Two-electron density-matrix bounds for barrelene (C₈H₈), (12e, 12o)

The model geometry is D3h, with these bond lengths in Å: C1–C2, C4–C5, C7–C8 1.32; C1–C6, C2–C3, C3–C4, C3–C8, C5–C6, C6–C7 1.52; C1–H1, C2–H2, C4–H4, C5–H5, C7–H7, C8–H8 1.07; C3–H3, C6–H6 1.09. Angles: C4–C3–C2 105°, H2–C2–C3 120°. Dihedrals: C4–C3–C2–C1 about 55°, C6–C1–C2–C3 0°, H3–C3–C2–C1 180°, H2–C2–C3–C4 about −125°, H1–C1–C2–C3 180°. H is the Coulomb Hamiltonian of 12 electrons in the 12 natural orbitals of a ¹A₁ CASSCF/6-31G solution, with 22 inner orbitals (8 a₁, 3 a₂, 3 b₁, 8 b₂) kept full. This finite model is defined by its integrals in double precision, and its lower bounds say nothing about the continuum.

Orbitals (C2v labels; main atomic weights):
1 (a₁): σ(C1–C2); C1/C2 2p 49%, C4/C5/C7/C8 2p 25%
2 (b₁): σ(C4–C5, C7–C8); C4/C5/C7/C8 2p 74%, C4/C5/C7/C8 2s 24%
3 (a₁): σ(C–C); C1/C2/C4/C5/C7/C8 2p 76%, C1/C2/C4/C5/C7/C8 2s 20%
4 (a₁): π(C4–C5, C7–C8); C4/C5/C7/C8 2p 98%
5 (b₁): π(C1–C2); C1/C2 2p 65%, C4/C5/C7/C8 2p 34%
6 (b₁): π(C–C); C1/C2/C4/C5/C7/C8 2p 100%
7 (a₂): π*(C1–C2); C1/C2 2p 64%, C4/C5/C7/C8 2p 34%
8 (b₂): π*(C4–C5, C7–C8); C4/C5/C7/C8 2p 97%
9 (a₂): π*(C–C); C1/C2/C4/C5/C7/C8 2p 100%
10 (a₂): σ*(C4–C5, C7–C8); C4/C5/C7/C8 2p 50%, C4/C5/C7/C8 2s 48%
11 (b₂): σ*(C1–C2); C1/C2 2p 34%, C1/C2 2s 32%, C4/C5/C7/C8 2p 17%
12 (b₂): σ*(C–C); C1/C2/C4/C5/C7/C8 2p 52%, C1/C2/C4/C5/C7/C8 2s 45%

The determinant Φ with occupations |222222000000⟩ lies at −307.3878 hartree. E is H's lowest singlet eigenvalue, in millihartree (mEh) from there, and −E will be called the correlation energy. How closely does each positivity condition bound E, and what does it forbid?

Energy bounds are rounded outwards (lower ones down, upper ones up). The gaps and percentages that follow come from the printed numbers, and are rounded down where marked ≥.

⟨H⟩ is linear in the one- and two-electron density matrices (the moments), so its minimum under conditions that every state obeys is a lower bound, here certified in interval arithmetic. The minimizing moments are called the optimum. With annihilators a, occupations n = a†a and their total N, ⟨B†B⟩ ≥ 0 for any linear combination B of monomials aa (D), a†a† (Q) or a†a (G). For aaa (T1) or a†aa (T2), the three-electron terms cancel in ⟨B†B + BB†⟩ ≥ 0. The moments are spin-invariant, and obey the sum rules ⟨X(N − 12)⟩ = ⟨XS_z⟩ = 0 for X = 1 or a†a. So the 12 electrons form 21 singlet and 45 triplet pairs, as do the 12 holes. The 1,428 distinct moments fill blocks of these sizes.
operators | A₁ | A₂ | B₁ | B₂
D, Q, spin 0 | 24 | 18 | 18 | 18
D, Q, spin 1 | 12 | 18 | 18 | 18
G, spin 0 | 36 | 36 | 36 | 36
G, spin 1 | 36 | 36 | 36 | 36
T1, spin 1/2 | 143 | 143 | 143 | 143
T1, spin 3/2 | 55 | 55 | 55 | 55
T2, spin 1/2 | 432 | 432 | 432 | 432
T2, spin 3/2 | 198 | 198 | 198 | 198

H couples Φ by V = 110 mEh to a function with occupations |222211101000⟩ that lies Δ = 991 above it, so those two alone reach about Δ/2 − √(V² + Δ²/4) = −12. Full CI (56,928 ¹A₁ functions) gives a state Ψ with the leading weights |222222000000⟩ 0.866, |222211101000⟩ 0.015, |222121011000⟩ 0.015, |222202200000⟩ 0.0072, |222022020000⟩ 0.0072, |222121110000⟩ 0.0069 and occupations 1.984, 1.984, 1.984, 1.929, 1.929, 1.907, 0.080, 0.080, 0.074, 0.017, 0.017, 0.016. Ψ proves E ≤ −173.4736 and is numerically exact, so a lower bound's gap to that is its own slack. Among cheaper upper bounds, CISD (343 functions) gives −157.3 and CISDTQ (11,530 functions) gives −172.74.

In the ladder, Pauli caps each spin orbital at one electron. An eigenvalue is the least value of a condition's mean square over B with coefficients of norm 1, and the last column has those below −10⁻⁵ of the next two conditions, at each optimum.
conditions | E ≥ | gap | gap over −E | seconds | eigenvalues
D | −9809 | 9635.5264 | 5554% | 0.9 | Q −3.8, G −14
D+Pauli | −6991 | 6817.5264 | 3930% | 0.9 | Q −1.0, G −9.8
DQ | −3027 | 2853.5264 | 1645% | 0.8 | G −5.0, T1 −0.50
DG | −182.77 | 9.2964 | 5.4% | 1.7 | Q −0.040, T1 −0.037
DQG | −179.87 | 6.3964 | 3.7% | 1.7 | T1 −0.0096, T2 −0.014
DQG+T1 | −176.24 | 2.7664 | 1.6% | 4.9 | T2 −0.0026
DQG+T2 | −173.6431 | 0.1695 | 0.098% | 44 | –
DQG+T1+T2 | −173.6426 | 0.1690 | 0.097% | 48 | –

D alone lets orbital 2 [σ(C4–C5, C7–C8)] hold 4.82 electrons, and Pauli closes 29% of the D gap.

The D+Pauli optimum violates Q, for example on orbital 3 [σ(C–C)]. For B = a†₃↑a†₃↓, B†B = (1−n₃↑)(1−n₃↓) = 1 − n₃↑ − n₃↓ + n₃↑n₃↓ has the mean 0.001 in Ψ, but −1.000 in that optimum. In all, Q closes 58% of the D+Pauli gap. Imposing this inequality alone gains next to nothing.

The DQ optimum violates G, for example on orbitals 3 [σ(C–C)] and 6 [π(C–C)]. For B = a†₃↑a₆↑, B†B = (1−n₃↑)n₆↑ = n₆↑ − n₃↑n₆↑ has the mean 0.007 in Ψ, but −2.000 in that optimum. In all, G closes 99.8% of the DQ gap. Imposing this inequality alone gives E ≥ −3021, or 0.2% of the gain from G. All of G on these 2 orbitals gives E ≥ −3021, or 0.2% of that gain.

The DG optimum violates Q, for example on orbitals 1 [σ(C1–C2)] and 2 [σ(C4–C5, C7–C8)]. Take B₁ = a†₁↑a†₁↓ and B₂ = a†₂↑a†₂↓.
rounded mean of | Ψ | DG
B₁†B₁ = (1−n₁↑)(1−n₁↓) = 1 − n₁↑ − n₁↓ + n₁↑n₁↓ | 0.002 | −0.001
B₂†B₂ = (1−n₂↑)(1−n₂↓) = 1 − n₂↑ − n₂↓ + n₂↑n₂↓ | 0.002 | −0.001
B₁†B₂ = a₁↓a₁↑a†₂↑a†₂↓ = a†₂↑a†₂↓a₁↓a₁↑ | 0.001 | −0.006
The last column's −0.001 for B₁ is already impossible, and the cross term makes it worse. For B = B₁ + B₂, ⟨B†B⟩ = −0.001 − 0.001 − 2×0.006 = −0.014, against 0.006 in Ψ. In all, Q closes 31% of the DG gap. Imposing this 2×2 block alone gains next to nothing. All of Q on these 2 orbitals gains next to nothing.

The DQG optimum violates T1, for example on orbitals 5 [π(C1–C2)], 6 [π(C–C)], 7 [π*(C1–C2)], 8 [π*(C4–C5, C7–C8)] and 9 [π*(C–C)]. Take B₁ = a₉↑a₈↑a₆↑ and B₂ = a₈↑a₇↑a₅↑ (braces are anticommutators).
rounded mean of | Ψ | DQG
{B₁†, B₁} = n₆↑n₈↑n₉↑ + (1−n₆↑)(1−n₈↑)(1−n₉↑) = 1 − n₆↑ − n₈↑ − n₉↑ + n₆↑n₈↑ + n₆↑n₉↑ + n₈↑n₉↑ | 0.0149 | 0.0228
{B₂†, B₂} = n₅↑n₇↑n₈↑ + (1−n₅↑)(1−n₇↑)(1−n₈↑) | 0.0103 | 0.0040
{B₁†, B₂} = −[n₈↑ + (1−n₈↑)]a†₆↑a†₉↑a₇↑a₅↑ = −a†₆↑a†₉↑a₇↑a₅↑ | −0.0116 | −0.0135
In the last column the cross term's size exceeds the Cauchy–Schwarz limit √(0.0228×0.0040) = 0.0095. For B = B₁ + 2B₂, ⟨B†B + BB†⟩ = 0.0228 + 4×0.0040 − 4×0.0135 = −0.0152, against 0.0097 in Ψ. In all, T1 closes 57% of the DQG gap. Imposing this 2×2 block alone gives E ≥ −179.85, or 0.6% of the gain from T1. All of T1 on these 5 orbitals gives E ≥ −179.81, or 1.7% of that gain.

The DQG optimum violates T2, for example on orbitals 4 [π(C4–C5, C7–C8)], 5 [π(C1–C2)], 6 [π(C–C)], 7 [π*(C1–C2)], 8 [π*(C4–C5, C7–C8)] and 9 [π*(C–C)]. Take B₁ = a†₅↓a₉↑a₆↑, B₂ = a†₅↓a₇↑a₅↑ and B₃ = a†₅↓a₈↑a₄↑.
rounded mean of | Ψ | DQG
{B₁†, B₁} = (1−n₅↓)n₆↑n₉↑ + n₅↓(1−n₆↑)(1−n₉↑) = n₅↓ − n₅↓n₆↑ − n₅↓n₉↑ + n₆↑n₉↑ | 0.0266 | 0.0385
{B₂†, B₂} = n₅↑(1−n₅↓)n₇↑ + (1−n₅↑)n₅↓(1−n₇↑) | 0.0173 | 0.0166
{B₃†, B₃} = n₄↑(1−n₅↓)n₈↑ + (1−n₄↑)n₅↓(1−n₈↑) | 0.0158 | 0.0053
{B₁†, B₂} = [(1−n₅↓) + n₅↓]a†₆↑a†₉↑a₇↑a₅↑ = a†₆↑a†₉↑a₇↑a₅↑ | 0.0116 | 0.0135
{B₁†, B₃} = [(1−n₅↓) + n₅↓]a†₆↑a†₉↑a₈↑a₄↑ = a†₆↑a†₉↑a₈↑a₄↑ | −0.0116 | −0.0135
{B₂†, B₃} = [(1−n₅↓) + n₅↓]a†₅↑a†₇↑a₈↑a₄↑ = a†₅↑a†₇↑a₈↑a₄↑ | 0.0049 | 0.0012
For B = B₁ − B₂ + 2B₃, the last column gives ⟨B†B + BB†⟩ = 0.0385 + 0.0166 + 4×0.0053 − 2×0.0135 − 4×0.0135 − 4×0.0012 = −0.0095, against 0.0179 in Ψ. In all, T2 closes 97% of the DQG gap. Imposing this 3×3 block alone gains next to nothing. All of T2 on these 6 orbitals gives E ≥ −179.63, or 3.9% of the gain from T2.

T2 closes 94% of the DQG+T1 gap. Its eigenvalue −0.0026 at that optimum belongs to B = 0.27 n₈↑a₄↑ + 0.27 n₉↑a₄↑ + 0.25 a†₉↑a₈↑a₆↑ + 0.20 n₉↓a₄↑ + 0.20 n₈↓a₄↑ + …

The optima's moments, here and above, are uncertified. In this selection, n with no arrow counts both spins, and S is an orbital's spin.
rounded mean of | Ψ | DQG+T1+T2 | DQG+T1 | DQG | DQ
n₁, n₂ | 1.984 | 1.984 | 1.983 | 1.982 | 1.000
n₃ | 1.984 | 1.983 | 1.983 | 1.982 | 1.000
n₄, n₅ | 1.929 | 1.929 | 1.928 | 1.926 | 1.000
n₆ | 1.907 | 1.906 | 1.902 | 1.892 | 1.000
n₇, n₈ | 0.080 | 0.080 | 0.083 | 0.089 | 1.000
n₉ | 0.074 | 0.074 | 0.075 | 0.079 | 1.000
n₁₀, n₁₁ | 0.017 | 0.017 | 0.017 | 0.018 | 1.000
n₁₂ | 0.016 | 0.017 | 0.017 | 0.017 | 1.000
a†₈↑a†₈↓a₄↓a₄↑ | −0.088 | −0.088 | −0.093 | −0.099 | 0.000
a†₇↑a†₇↓a₆↓a₆↑ | −0.073 | −0.073 | −0.078 | −0.093 | 0.000
a†₉↑a†₉↓a₆↓a₆↑ | −0.071 | −0.071 | −0.066 | −0.032 | 0.000
S₄·S₆ | −0.018 | −0.018 | −0.017 | −0.022 | 0.000
S₇·S₉ | −0.016 | −0.016 | −0.015 | −0.018 | 0.000

So −173.6426 ≤ E ≤ −173.4736. CISD provably holds at least 157.3/179.87 ≥ 87.4% of the correlation energy by DQG, and 157.3/173.6426 ≥ 90.5% by DQG+T1+T2.